Weighted clusters for the transverse-field Ising ferromagnet on the trellis lattice with the diagonals of its squares, J = (−1, −1, −1, −1), h = 7

Spins 1/2 with Pauli matrices X, Y, Z sit on the infinite trellis lattice with the diagonals of its squares. Its 2D cell has two sites (A1, A2), and A1(1,0) is A1 shifted by (1,0) cells. Each cell's seven bonds form four symmetry classes:
class 1, J₁ = −1: A1–A1(1,0), A2–A2(1,0) (making chains)
class 2, J₂ = −1: A1–A2(0,−1), A1–A2(1,−1) (making chains)
class 3, J₃ = −1: A1–A2 (making dimers)
class 4, J₄ = −1: A1–A2(1,0), A1–A2(−1,0) (diagonals, making chains)
H = Σ J ZᵢZⱼ − h Σ Xᵢ counts each bond once, with h = 7. Bound the ground-state energy per site, e.

Bounds are rounded outwards (lower ones down, upper ones up). Gaps and percentages come from the printed numbers.

Let z₁, z₂, z₃, z₄ be the means of ⟨ZZ⟩ over each class and x that of ⟨X⟩ over the sites. Then e = −z₁ − z₂ − 0.5 z₃ − z₄ − 7x. A site's X term anticommutes with its half of its bonds, of norm 3.5. Their squares add, so e ≥ −√(7² + 3.5²) ≥ −7.8263.

Any state bounds e from above. These repeat a unit along the given cell vectors, perhaps with commuting or disjoint gates on top, so that interval arithmetic can evaluate them on the infinite lattice.
optimized unit | repeated by | e ≤
two unentangled spins | (1,0) (0,1) | −7 + 10⁻⁶
two spins with 7 commuting gates exp(−iθSᶻSᶻ), one a bond, in local axes | (1,0) (0,1) | −7.1492
one 16-site cluster | (4,0) (1,−2) | −7.1068
one 16-site cluster joined by four 4-site gates | (3,1) (2,−2) | −7.1415

For Anderson's cluster bound, spread one cell's total couplings, −2 for z₁, −2 for z₂, −1 for z₃, −2 for z₄ and −14 for x, over the matching terms in a cluster, to make an operator W. Averaged over its symmetry copies, ⟨W⟩ = 2e in the ground state, so e ≥ λ/2 for its lowest eigenvalue λ. The weights can be tuned, and other terms added with weights that cancel over equivalent places, since neither changes that average. These are five of 35 clusters tried with tuned weights, each the best trade-off of bound and simplicity in its size range, except III, picked as a weaker contrast:
I, a tetrahedron with two of its ten neighbours: A1, A2, A1(1,0), A2(1,0), A1(0,1), A2(1,−1)
II, A1 with its seven neighbours: A1, A2, A1(1,0), A1(−1,0), A2(1,0), A2(−1,0), A2(0,−1), A2(1,−1)
III, a tetrahedron with two of its ten neighbours and two further sites: A1, A2, A1(1,0), A2(1,0), A1(0,1), A2(1,−1), A2(0,1), A1(1,−1)
IV, a class-3 bond with its eight neighbours: A1, A2, A1(1,0), A1(−1,0), A2(1,0), A2(−1,0), A1(0,1), A2(0,−1), A1(−1,1), A2(1,−1)
V, A1 with six of its seven neighbours and six further sites: A1, A2(0,−1), A2(1,−1), A1(1,0), A1(−1,0), A2(1,0), A2(−1,0), A1(0,−1), A1(1,−1), A2(−1,−1), A2(2,−1), A1(−1,−1), A1(2,−1)

The table has certified lower bounds on e, with the number of free weights in brackets. The gap is from a row's best bound to the best trial state's energy, relative to that energy's magnitude, 7.1492.
cluster | sites | bonds by class | equal weights | tuned weights | added pair terms | added three-site terms | gap | seconds
I | 6 | 2+4+2+2 | −7.4177 | −7.3187 (1) | none free | none free | 2.4% | 0.2
II | 8 | 5+4+3+4 | −7.3116 | −7.2248 (9) | −7.2247 (25) | −7.2247 (100) | 1.1% | 0.5
III | 8 | 2+4+4+2 | −7.5290 | −7.3147 (3) | −7.2961 (8) | −7.2959 (22) | 2.1% | 0.7
IV | 10 | 6+8+3+4 | −7.3229 | −7.2081 (5) | −7.2040 (14) | −7.2040 (58) | 0.77% | 2
V | 13 | 8+6+6+8 | −7.2981 | −7.1955 (17) | −7.1822 (84) | not run | 0.46% | 60
On V, tuned weights close 69% of the gap from −7.2981 and added pair terms 8.9%.

Number the sites of IV from 1 to 10. Each row's terms share its weight evenly.
for | terms | equal weight | mean in a ground state of that W | tuned weight
z₁ | 1–3, 1–4, 2–5, 2–6 | −4/3 | 0.271 | −2.1
z₁ | 7–9, 8–10 | −2/3 | 0.151 | 0.1
z₂ | 1–8, 1–10, 2–7, 2–9 | −1 | 0.166 | −1.9
z₂ | 3–10, 4–8, 5–7, 6–9 | −1 | 0.147 | −0.1
z₃ | 1–2 | −1/3 | 0.328 | −1
z₃ | 3–5, 4–6 | −2/3 | 0.239 | 0
z₄ | 1–5, 1–6, 2–3, 2–4 | −2 | 0.293 | −2
x | 1, 2 | −2.8 | 0.863 | −10.5
x | 3, 4, 5, 6 | −5.6 | 0.921 | −2.9
x | 7, 8, 9, 10 | −5.6 | 0.972 | −0.6
Equal weights let x be 0.863 on site 1 but 0.972 on the equivalent site 7. Tuning gives these two terms the weights −5.3 and −0.15, and both means become 0.948 in a mixture of the tuned W's lowest states. With these rounded weights, interval Cholesky factorization proves W ≥ −14.4177, so e ≥ −7.2089. The table's −7.2081 comes from a separate certificate, with the weights tuned to seven decimals.

That optimum still tells apart operators that the lattice makes equivalent. Added terms equalize the set below, the best of up to four tried, using one of the nine further free weights.
added terms | mean beforehand | weight
Y₁Y₂ | −0.081 | −0.75
Y₃Y₅, Y₄Y₆ | −0.071 | 0.75
The ten earlier weights are now −2.06, 0.06, −1.99, −0.01, −1.88, 0.88, −2, −12.04, −1.36, −0.6. With this rounding, W ≥ −14.4107, so e ≥ −7.2054, a gain of 0.0035. The table's −7.2040 comes from a separate certificate, with all 14 free weights tuned to seven decimals.

The best lower bound is the table's entry for V with added pair terms, whose certificate isn't printed. So −7.1822 ≤ e ≤ −7.1492, which is 0.1492 to 0.1822 below the unentangled state's −7. Quantum Monte Carlo on 960 sites at temperature 1/10 gives an uncertified −7.1621 ± 0.0019.
uncertified mean | optimum of cluster V | best trial state | difference × coefficient in e
z₁ | 0.1436 | 0.0960 | 0.0476
z₂ | 0.1399 | 0.0855 | 0.0544
z₃ | 0.1497 | 0.1057 | 0.0220
z₄ | 0.1397 | 0.0876 | 0.0521
x | 0.9548 | 0.9753 | −0.1435
The last column adds up to 0.0326, which differs from cluster V's gap of 0.0330 as its optimum's means are only approximate.

Retuning cluster IV, without added terms, at other values of h gives these bounds, beside some of its uncertified means:
h | e ≥ | x
1 | −3.5716 | 0.14
3 | −4.1525 | 0.44
5 | −5.4123 | 0.81
9 | −9.1389 | 0.98
11 | −11.1047 | 0.99
15 | −15.0704 | 0.99
Used as a trial state at another h, the original ground state has energy e + (−x)(h − 7), which can't be below that row's bound. Since e ≤ −7.1492, h = 11 gives x ≤ (−11.1047 + 7.1492)/(−4) ≤ 0.989 and h = 5 gives x ≥ (−5.4123 + 7.1492)/2 ≥ 0.868.